Raising a lower bound one Pauli string at a time: 10 electrons in 8 orbitals of maleic anhydride with its C5–O6 bond stretched to 1.95 Å

Maleic anhydride (C₄H₂O₃, SMILES O=C1C=CC(=O)O1, with its heavy atoms numbered from the left), with its C5–O6 bond stretched from 1.19 to 1.95 Å. It lies in the xy plane. Bond lengths in Å: C4–C5 1.49. We keep 10 electrons in 8 localized RHF/6-31G orbitals, and freeze the other 40. Filled in the mean field: 1 = σ(C5–O6), 2 = σ(C4–C5), 3 = s(O6), 4 = pz(O6), 5 = p(O6). Empty: 6 = pz(C5), 7 = σ*(C4–C5), 8 = σ*(C5–O6).

We keep only the states in which each of the orbital pairs (1, 6), (2, 7) and (3, 8) holds one up and one down electron. Orbitals 4 and 5 stay full. Each electron is then a qubit, which is 0 in the first orbital of its pair and 1 in the second. Qubits 1, 2 and 3 are the pairs' up electrons, and 4, 5 and 6 their down electrons. Leaving out states can only raise the energy, so a lower bound for these qubits is not one for the whole active space. In Pauli strings, with rounded coefficients in millihartree and without its constant or any very small terms, H is defined as the average of this sum and its image under the exchange of qubits 1 ↔ 4, 2 ↔ 5 and 3 ↔ 6:
−386 Z1 − 37 X2 − 983 Z2 − 7 X3 − 838 Z3 − 6 Z1X2 − 2 Z1Z2 − 18 Z1X3 + 41 Z1Z3 + 60 X1X4 + 47 Z1Z4 + 6 Z1X5 − 7 Z1Z5 − 24 Z1X6 − 3 Z1Z6 + 20 X2X3 + 21 X2Z3 + 2 Z2Z3 + 154 X2X5 − 8 X2Z5 + 14 Z2Z5 + 19 X2X6 + 24 X2Z6 + 2 Z2Z6 + 129 X3X6 + 46 X3Z6 + 25 Z3Z6

E₀ is the lowest eigenvalue of this H. Its energy is linear in the moments, the expectation values of Pauli strings. As H is real, we can take the state to be real, so that strings with an odd number of Y's have moment zero. We also average the state over the exchange, so that a string and its image have the same moment. Minimizing ⟨H⟩ over all values of the moments that meet a chosen set of necessary conditions is a semidefinite program, and gives a lower bound (the moment or sum-of-squares hierarchy, or bootstrap).

The conditions that we impose are:
- Box bounds: every moment is within ±1.
- The square O†O has ⟨O†O⟩ ≥ 0 for every real combination O of the operators in a chosen basis, so that their moment matrix ⟨A†B⟩ is positive semidefinite. The basis can hold 1 and any string on one or two qubits, times i if it has an odd number of Y's. Products follow from X² = Y² = Z² = 1, XY = iZ, YZ = iX and ZX = iY. A moment enters the program when it first appears in H or in a condition, so a larger basis can bring new unknowns. So we test a candidate on the known part of its matrix, leaving out the operators whose products with it are new moments.

This H is small enough to diagonalize, so we do that first. To make a trial state, we take the main kets of the exact lowest state, and optimize and round their amplitudes. This trial state, which we don't normalize, gives an upper bound. Its kets give the qubits in order, with Z = 1 on 0 and Z = −1 on 1.
ψ = 200|000000⟩ − 17|100100⟩ − 16|001001⟩ − 15|010010⟩ − |011000⟩ + |110110⟩ + |101101⟩ − |000011⟩ + |011011⟩
Its energy is U ≈ −2115.369, and its correlation energy, counted from its first ket, is 27. By the gap we mean U minus the lower bound, and by a gain or loss a rise or fall of the lower bound. We also use E₀ to judge our progress and decide when to stop.

We start with these operators in the basis:
Basis: 1, X1, Z1, X2, Z2, X3, Z3, X4, Z4, X5, Z5, X6, Z6
The bound is then −2433.

At each step we look for single operators or small groups that would rule out the current minimizer, and shortlist them, mainly by cheap estimates that use ψ. We try each candidate by solving again, and keep the one that raises the bound most per operator. Those that we show or work through are picked afterwards: the winner, and a sample that favours large gains and violations. Choices are made before rounding, and ties or very near ties are broken arbitrarily. Gains, losses and computed bounds follow from the rounded gaps, so a very small gain or loss shows as zero. Moments, matrix entries, weights and other diagnostics are each rounded from unrounded values, so they can disagree in the last digits, or show as zero when small. Numbers are computed in floating point unless they are called proved. Proved bounds are rounded outwards, and the windows between them come from the printed numbers, as do percentages. By the minimizer we mean the optimal moments, taken near their analytic centre if they aren't unique.

The dual solution is a certificate: it writes ⟨H⟩ as the bound plus nonnegative terms, such as weighted squares. A term's slack is its value in ψ, so the slacks add up to the gap and show where the bound, or ψ, falls short. In a tight certificate, an operator's square can therefore have a large weight only if the operator nearly annihilates ψ. A certificate's split into squares isn't unique, so squares that we quote in different places can come from different splits.

Step 1. The gap is 318. We try 29 candidates, and show 12.
(a) The minimizer has ⟨X2X5⟩ = −1.00 (−0.15 in ψ; coefficient 154 in ⟨H⟩, counting every term with this moment) and ⟨Z2⟩ = 1.00. For O = X2 + 0.7 X5 − 0.7 X2Z5,
⟨O†O⟩ = 1.98 + 1.4⟨X2X5⟩ − 1.4⟨Z2⟩ = 1.98 − 1.40 − 1.40 = −0.82, against 0.39 in ψ.
Adding X2Z5 would bring in 8 new moments. It gains 140.
(b) For O = X2 + 0.7 iY2 + 0.7 X5,
⟨O†O⟩ = 1.98 − 1.4⟨Z2⟩ + 1.4⟨X2X5⟩ = 1.98 − 1.40 − 1.40 = −0.82, against 0.39 in ψ.
Adding iY2 gains 143.
Gains from other candidates: iY5 → 143; X1X4 → 54; iX1Y4 → 49; iY1X4 → 49; X2X5 → 141; iX2Y5 → 140; iY2X5 → 140; Y2Y5 and Z2Z5 → 141; iX3Y6 → 115; X3Z6 → 116.
We keep iY2. To see why iY2 and X2 go together, note that iY2|000000⟩ = −X2|000000⟩. So this ket of ψ is annihilated by iY2 + X2. Its square averages to 0.022 in ψ, against 1.0 for iY2 alone. The new certificate has iY2 in the square of X2 + 0.99 iY2 + 0.16 X5 − 0.019 Z2 + …, with weight 472, and its cross terms with iY2 supply −17 of the coefficient −37 of ⟨X2⟩ in ⟨H⟩.

Step 2. The gap is 175.2. We try 29 candidates, and show 12.
Terms with most slack, taking at most one from each block: the square of X3 + X6 + 0.14 Z6 + 0.14 Z3 + … with weight 65 has 109; 30(1 + ⟨X1X4⟩) has 25.
(a) The minimizer has ⟨X1X4⟩ = −1 (−0.17 in ψ; coefficient 60 in ⟨H⟩) and ⟨Z1Z6⟩ = 1.00. For O = Z1 − 0.7 Z6 + 0.7 iY1X4,
⟨O†O⟩ = 1.98 − 1.4⟨Z1Z6⟩ + 1.4⟨X1X4⟩ = 1.98 − 1.40 − 1.40 = −0.82, against 0.38 in ψ.
Adding iY1X4 would bring in the new moments ⟨Y1Y4⟩ and ⟨Y1Y2X4⟩. It gains 49.8.
(b) The minimizer has ⟨X3X6⟩ = −1.00 (−0.16 in ψ; coefficient 129 in ⟨H⟩) and ⟨Z3⟩ = 1.00. For O = X3 + 0.7 iY3 + 0.7 X6,
⟨O†O⟩ = 1.98 − 1.4⟨Z3⟩ + 1.4⟨X3X6⟩ = 1.98 − 1.40 − 1.40 = −0.82, against 0.38 in ψ.
Adding iY3 would bring in the new moment ⟨Y2Y3⟩. It gains 117.7.
Gains from other candidates: iY6 → 117.7; X1X4 → 54.8; iX1Y4 → 49.8; Y1Y4 and Z1Z4 → 54.8; Z1X4 → 47.1; iY1Z5 → 37.4; X2X3 and iX2Y3 → 0.0; iZ2Y4 → 37.4; X3X6 → 116.4; iY3X6 → 115.3.
We keep iY3. Note that iY3|000000⟩ = −X3|000000⟩. So this ket of ψ is annihilated by iY3 + X3. Its square averages to 0.025 in ψ, against 1.0 for iY3 alone. The new certificate has iY3 in the square of X3 + 0.98 iY3 + 0.18 X6 + 0.06 Z3 + …, with weight 349.

Step 3. The gap is 57.5. We try 29 candidates, and show 10.
(a) The minimizer has ⟨X1X4⟩ = −1 (−0.17 in ψ; coefficient 60 in ⟨H⟩) and ⟨Z1⟩ = 1.00. For O = Z1 − X1X4 − 1.4,
⟨O†O⟩ = 3.96 − 2.8⟨Z1⟩ + 2.8⟨X1X4⟩ = 3.96 − 2.80 − 2.80 = −1.64, against 0.73 in ψ.
Adding X1X4 would bring in 4 new moments, and constrain ⟨X1X4⟩, whose box-bound term has slack 25. It gains 54.7.
(b) For O = X4 + 0.7 X1 − 0.7 Z1X4,
⟨O†O⟩ = 1.98 + 1.4⟨X1X4⟩ − 1.4⟨Z1⟩ = 1.98 − 1.40 − 1.40 = −0.82, against 0.36 in ψ.
Adding Z1X4 would bring in 8 new moments. It gains 47.1.
Gains from other candidates: iY1 → 47.1; iY1Z2 → 36.7; iX1Y4 → 50.0; iY1X4 → 50.0; Y1Y4 and Z1Z4 → 54.7; Y1Y4, Z1Z4 and Z4Z5 → 54.8; X3X6 → 1.6; iY4Z6 → 34.4.
We keep X1X4. The new certificate has X1X4 in the square of Z1 + Z4 − 0.36 X1X4 − 2.03, with weight 42, and its cross terms with X1X4 supply all of the coefficient 60 of ⟨X1X4⟩ in ⟨H⟩.

If a square averages to −v at the minimizer, forcing it up to zero should raise the bound by about kv²/2, where k is its stiffness. A new operator often gains more than that, since it allows other squares too. One extra solve gives the stiffness of every square: 1/k = gᵀ(∇²Φ)⁻¹g, where g is the gradient of that average with respect to the independent moments, and Φ = −μ Σ log det is the interior-point solver's barrier, summed over the blocks and scalar inequalities, at the central path's point with μ = gap/200. These estimates can be a poor guide, so we leave them out at steps where box bounds account for much of the gap, and out of a step's table, or its set of worked examples, if that has an estimate far above the gap.

Step 4. The gap is 2.790. We try 30 candidates, and show 9.
Terms with most slack: the square of X3 + 0.98 iY3 + 0.94 Z6 − 2.39 + … with weight 16 has 1.6.
The minimizer has ⟨Z1Z5⟩ = 0.9839 (0.975 in ψ), ⟨Z1⟩ = 0.9832, ⟨Z2⟩ = 0.987 and ⟨X1X4⟩ = −0.175. For O = Z2Z4 + 0.9 Z4 − 0.3 X1X4 − 1.9,
⟨O†O⟩ = 5.51 + 1.8⟨Z2⟩ − 3.8⟨Z1Z5⟩ − 3.42⟨Z1⟩ + 1.14⟨X1X4⟩ = 5.5100 + 1.7766 − 3.7388 − 3.3625 − 0.1995 = −0.0142, against 0.023 in ψ.
Adding Z2Z4 would bring in 8 new moments, and give the enlarged matrix the lowest eigenvalue −0.0063, whose eigenvector's square has stiffness 1900, which suggests a gain of 0.038. It gains 0.036.
Other candidates:
add | lowest eigenvector of the enlarged matrix | eigenvalue −v | eigenvector's square in ψ | k | kv²/2 | gain
iX1Y4 | 0.5 X1X4 + 0.5 iX1Y4 + 0.4 Z6 + 0.4 Z3 + … | −0.070 | 0.024 | 100 | 0.25 | 0.283
iY1X4 | 0.5 X1X4 + 0.5 iY1X4 + 0.4 Z3 + 0.4 Z6 + … | −0.070 | 0.024 | 100 | 0.25 | 0.283
Z1Z6 | 0.7 Z6 − 0.6 Z1Z6 + 0.2 X1X4 − 0.1 Z1 + … | −0.013 | 0.0036 | 2000 | 0.17 | 0.459
X2Z5 | 0.8 X2 + 0.4 iY2 − 0.4 X2Z5 + 0.1 X5 + … | −0.017 | 0.0003 | 13000 | 1.9 | 0.480
X3Z5, iY3Z5 | 0.5 X3 + 0.5 iY3 − 0.5 X3Z5 − 0.5 iY3Z5 + … | −0.030 | 0.0001 | 160 | 0.072 | 0.040
X3X6 | 0.4 Z6 + 0.4 Z3 − 0.1 X3X6 − 0.8 + … | −0.019 | 0.0005 | 6800 | 1.2 | 0.804
X3Z6 | 0.8 X3 − 0.4 X3Z6 + 0.4 iY3 + 0.1 X6 + … | −0.019 | 0.0006 | 7000 | 1.3 | 0.803
Z3Z6 | 0.5 Z3 + 0.5 Z6 − 0.5 Z3Z6 − 0.5 + … | −0.024 | 0.025 | 1100 | 0.32 | 0.236
We keep X3X6.

Step 5. The gap is 1.986. We try 30 candidates, and show 10.
Terms with most slack: the square of X3 + 0.99 iY3 − 0.49 Z6 + 1.34 + … with weight 19 has 1.1.
(a) The minimizer has ⟨X1X3X4X6⟩ = −0.94 (0.02 in ψ; coefficient 0 in ⟨H⟩), ⟨Z3⟩ = 0.99 and ⟨Z1X3X6⟩ = −0.35. For O = Z1 − 0.9 Z1Z3 + 0.9 X3X6 + 0.7 X1X4,
⟨O†O⟩ = 3.11 − 1.8⟨Z3⟩ + 1.8⟨Z1X3X6⟩ + 1.26⟨X1X3X4X6⟩ = 3.11 − 1.78 − 0.63 − 1.18 = −0.48, against 1.1 in ψ.
Adding Z1Z3 would bring in 8 new moments. It gains 1.096.
(b) The minimizer has ⟨Z1⟩ = 0.98. For O = X1X4 + 0.7 iX1Y4 + 0.7 X3X6,
⟨O†O⟩ = 1.98 − 1.4⟨Z1⟩ + 1.4⟨X1X3X4X6⟩ = 1.98 − 1.37 − 1.32 = −0.71, against 0.63 in ψ.
Adding iX1Y4 would bring in the new moments ⟨Y1Y4⟩, ⟨X1Y2Y4⟩ and ⟨X1Y3Y4⟩. It gains 1.063.
Gains from other candidates: iY1Z3 and Z1X4 → 1.018; iY1X4 → 1.063; Z1Z6 → 1.083; X2Z5 → 0.414; Z3Z4 → 1.083; Z3Z5 → 0.049; iY3X6 → 1.035; Z5X6 → 0.052.
We keep Z1Z3. Note that Z1Z3|000000⟩ = Z3|000000⟩. So this ket of ψ is annihilated by Z1Z3 − Z3. Its square averages to 0.029 in ψ, against 1.0 for Z1Z3 alone. The new certificate has Z1Z3 in the square of Z3 + 0.9 Z1 − 0.84 Z1Z3 − 1.07 + …, with weight 12.

Step 6. The gap is 0.890. We try 29 candidates, and show 6.
Terms with most slack: the square of Z5 + Z2 − 0.4 X2 − 1.8 + … with weight 7.0 has 0.65.
add | eigenvector | −v | in ψ | k | kv²/2 | gain
iY5, Z2X5, iZ2Y5 | 0.5 X5 + 0.5 iY5 − 0.5 Z2X5 − 0.5 iZ2Y5 + … | −0.025 | 0.022 | 2800 | 0.88 | 0.480
iX1Y4 | 0.5 iX1Y4 + 0.5 X1X4 − 0.4 Z2 − 0.4 Z5 + … | −0.022 | 0.015 | 89 | 0.022 | 0.026
iY1X4 | 0.5 iY1X4 + 0.5 X1X4 − 0.4 Z5 − 0.4 Z2 + … | −0.023 | 0.017 | 79 | 0.021 | 0.026
Z2Z4 | 0.6 Z4 + 0.4 Z2Z4 − 0.3 Z2 − 0.6 + … | −0.0018 | 0.00045 | 5800 | 0.009 | 0.016
X2X5 | 0.4 Z2 + 0.4 Z5 − 0.1 X2X5 − 0.8 + … | −0.017 | 0.0003 | 14000 | 2.0 | 0.473
X2Z5 | 0.8 X2 + 0.4 iY2 − 0.4 X2Z5 + 0.1 X5 + … | −0.017 | 0.0003 | 14000 | 2.0 | 0.474
We keep X2Z5. Note that X2Z5|000000⟩ = X2|000000⟩. So this ket of ψ is annihilated by X2Z5 − X2. Its square averages to 0.022 in ψ, against 1.0 for X2Z5 alone. The new certificate has X2Z5 in the square of X2 + 0.58 iY2 − 0.41 X2Z5 + 0.16 X5 + …, with weight 25.

Step 7. The gap is 0.416. We try 29 candidates, and show 7.
(a) The minimizer has ⟨Z1Z2⟩ = 0.998 (0.975 in ψ) and ⟨X2X5⟩ = −0.155. For O = iY5 + Z4X5 + 0.2 X2Z5,
⟨O†O⟩ = 2.04 − 2⟨Z1Z2⟩ + 0.4⟨X2X5⟩ = 2.0400 − 1.9960 − 0.0620 = −0.0180, against 0.031 in ψ.
Adding iY5 and Z4X5 would bring in 10 new moments, and give eigenvalue −0.013 and stiffness 3100, so we expect 0.26. They gain 0.162, and separately they gain 0.002 and 0.000.
(b) The minimizer has ⟨Z1Z5⟩ = 0.998 (0.975 in ψ). For O = Z2 − Z4 + 0.2 iY2X5,
⟨O†O⟩ = 2.04 − 2⟨Z1Z5⟩ + 0.4⟨X2X5⟩ = 2.0400 − 1.9960 − 0.0620 = −0.0180, against 0.031 in ψ.
Adding iY2X5 would bring in the new moments ⟨Y2Y5⟩ and ⟨Y2Y3X5⟩, and give eigenvalue −0.020 and stiffness 5900, so we expect 1.2, except that a gain can't exceed the gap. It gains 0.229.
Gains from other candidates: iY1Z2 and Z1X4 → 0.173; iZ1Y2 → 0.171; iX1Y4 → 0.181; Z1Z5 → 0.171; iX2Y5 → 0.229.
We keep iY2X5.

With 7 operators added, the bound is −2115.556 and the gap is 0.187. We stop here, because little is left to gain in this way.

Putting every allowed operator into the basis would leave a gap of 0.122.

To see which of the first 6 choices still matter, we take each out of the final basis in turn:
operators | gain when added | loss if removed now
iY2 | 143 | 5.94
iY3 | 117.7 | 6.01
X1X4 | 54.7 | 54.9
X3X6 | 0.804 | 1.416
Z1Z3 | 1.096 | 1.055
X2Z5 | 0.474 | 0.693

For a proof in whole numbers, we take the conditions that we chose, and leave out operators or split blocks wherever that loses little. We then search for whole numbers near their sum-of-squares certificate for 100⟨H⟩, by lattice reduction and simulated annealing, having found nothing good enough for 20⟨H⟩ or 40⟨H⟩. Each Gram matrix W below is given by its lower triangle. It is positive semidefinite, since in Gaussian elimination every pivot is positive, and so Σ W_AB ⟨A†B⟩ ≥ 0.

X2: 44674
iY2: 41983 40538
X3: 873 467 33843
iY3: 387 0 33417 33002
1: −2617 −2946 −1286 −1259 30048
Z1: −344 −327 −751 −736 −9768 6392
Z4: 355 360 −1071 −1069 −8482 3359 5422
Z2: 669 1032 0 −7 −5035 −100 −350 5350
Z3: 871 840 1694 1671 −4396 983 −60 100 3012
Z6: 1047 1018 1569 1548 −3172 −90 −18 100 1378 1765
X2Z5: −2132 −924 0 8 −399 0 0 397 0 0 1182
X5: 6877 6455 401 323 −410 −55 44 87 153 179 −333 1061
Z1Z3: 0 0 6 11 1085 −915 0 0 −1050 0 0 0 880
X6: 549 479 5418 5345 −195 −129 −160 0 263 247 0 127 0 872
X1X4: 0 0 0 0 3000 −1499 −1471 0 0 0 0 0 13 0 502
X3X6: 5 10 −470 −468 1032 0 0 0 −536 −509 0 −5 25 −70 0 168
iY2X5: 88 145 1 0 −767 −10 −60 823 9 15 62 11 0 0 0 1 127
Pivots: 44674, 1084, 33711, 0.39, 28197, 3024, 2392, 2540, 902, 104, 0.22, 0.14, 0.24, 0.16, 0.31, 0.19, 0.14

Subtract the averages of all these from 100⟨H⟩. For example, these coefficients of 100⟨H⟩ split as follows:
⟨X2⟩: −3700 = −3700 (Gram matrices)
⟨X3⟩: −700 = −700 (Gram matrices)
⟨X1X4⟩: 6000 = 6000 (Gram matrices)
⟨X2X3⟩: 2000 = 2000 (Gram matrices)
⟨X2X5⟩: 15400 = 15400 (Gram matrices)
⟨X2X6⟩: 1900 = 1900 (Gram matrices)
⟨X3X6⟩: 12900 = 12900 (Gram matrices)
The remainder is −208838 − 2018⟨Z1Z4⟩ − 448⟨Z2Z5⟩ − 256⟨Z3Z6⟩, which by the box bounds is at least −211560.
So E₀ ≥ −211560/100. The computed bound was −2115.556, so this shorter proof gives up 0.044.

With the trial state, we have proved −2115.600 ≤ E₀ ≤ −2115.369, a window of 0.231, or 0.86% of ψ's correlation energy. Our earlier diagonalization gave E₀ ≈ −2115.491, so the lower bound is off by 0.109 and the upper by 0.122.